Inner projections for two electrons on a 4-sphere, with truncated Coulomb repulsion

Two electrons on the surface of a 4-sphere in ℝ⁵ have H = −½(∇₁² + ∇₂²) + V, with V = 10/(0.5 + r) along the chord r, for unit radius. E is the second level of symmetry ³P°, whose states are functions of r times z₁ − z₂.

Bounds are rounded outwards (lower ones down, upper ones up). Gaps come from the printed numbers.

Write the state as f(r) times the free state with orbital momenta 0 and 1. On f, H = 2 + K + V, and means ⟨…⟩ have the weight r⁵(4 − r²) on [0, 2]. Here Krᵏ = ¼k(k + 8) rᵏ − k(k + 4) rᵏ⁻², so Kr² = −12 + 5r² and Kr³ = −21r + (33/4)r³. Its levels are 0, 5, 12, 21, … ⟨Krᵏ⟩ = 0 and ⟨r⟩ = 32/21 give ⟨r²⟩ = 12/5, ⟨r³⟩ = 128/33, ⟨r⁴⟩ = 32/5, ⟨r⁵⟩ = 1536/143, ⟨r⁶⟩ = 128/7 and ⟨r⁷⟩ = 2048/65.

Schwarz's inequality gives V ≥ |g⟩⟨g|/⟨g²/V⟩ for any g. Choosing g = (K − ε)f makes this weaker repulsion solvable: it lifts as many of K's levels above ε as the quadratic form G = ⟨fg⟩ + ⟨g²/V⟩ has negative directions. Try f = 1 − (5/12)r², with Kf = 5 − (25/12)r² and 1/V = (0.5 + r)/10:
⟨f²⟩ = ⟨1 − (5/6)r² + (25/144)r⁴⟩ = 1 − 2 + 10/9 = 1/9
⟨(0.5 + r)f²⟩ = ⟨1/2 + r − (5/12)r² − (5/6)r³ + (25/288)r⁴ + (25/144)r⁵⟩ = 347/1638.
So G = (347/16380)(ε − 5)² − (1/9)(ε − 5), negative from 5.000 to 10.245. Hence E − 2 ≥ 10.244.

At ε = 10.497, one of two levels must be lifted:
f = 1 + 0.302r² − 0.426r³
g = −14.121 + 8.946r − 1.660094r² + 0.957222r³
⟨fg⟩ ≈ ⟨−14.121 + 8.946r − 5.924636r² + 9.67446r³ − 4.3123444r⁴ + 0.99628109r⁵ − 0.40777657r⁶⟩ ≈ −1.53713
⟨g²/V⟩ ≈ ⟨9.9701321 + 7.3076175r − 18.919529r² + 9.8547158r³ − 4.6795002r⁴ + 1.829345r⁵ − 0.272002r⁶ + 0.091627396r⁷⟩ ≈ 1.53692.
G ≈ −0.00021 < 0, so E − 2 ≥ 10.497. Bazley's projection on 2, 3, 4, 8 and 16 of K's eigenfunctions gives 10.450, 10.4920, 10.4965, 10.497935 and 10.49796660.

Building f from the first n of 1, r², r³, …, with Rayleigh–Ritz in the same, encloses E − 2. Gaps are relative to V's shift of this level, about 5.50.
n | lower | upper | gap | time
3 | 10.49782 | 10.49803 | 0.0038% | 10 ms
4 | 10.49786 | 10.49800 | 0.0025% | 20 ms
6 | 10.4979647 | 10.4979673 | 4.7×10⁻⁵% | 20 ms
8 | 10.497966907 | 10.497966954 | 8.5×10⁻⁷% | 30 ms
So 12.497966907 ≤ E ≤ 12.497966954.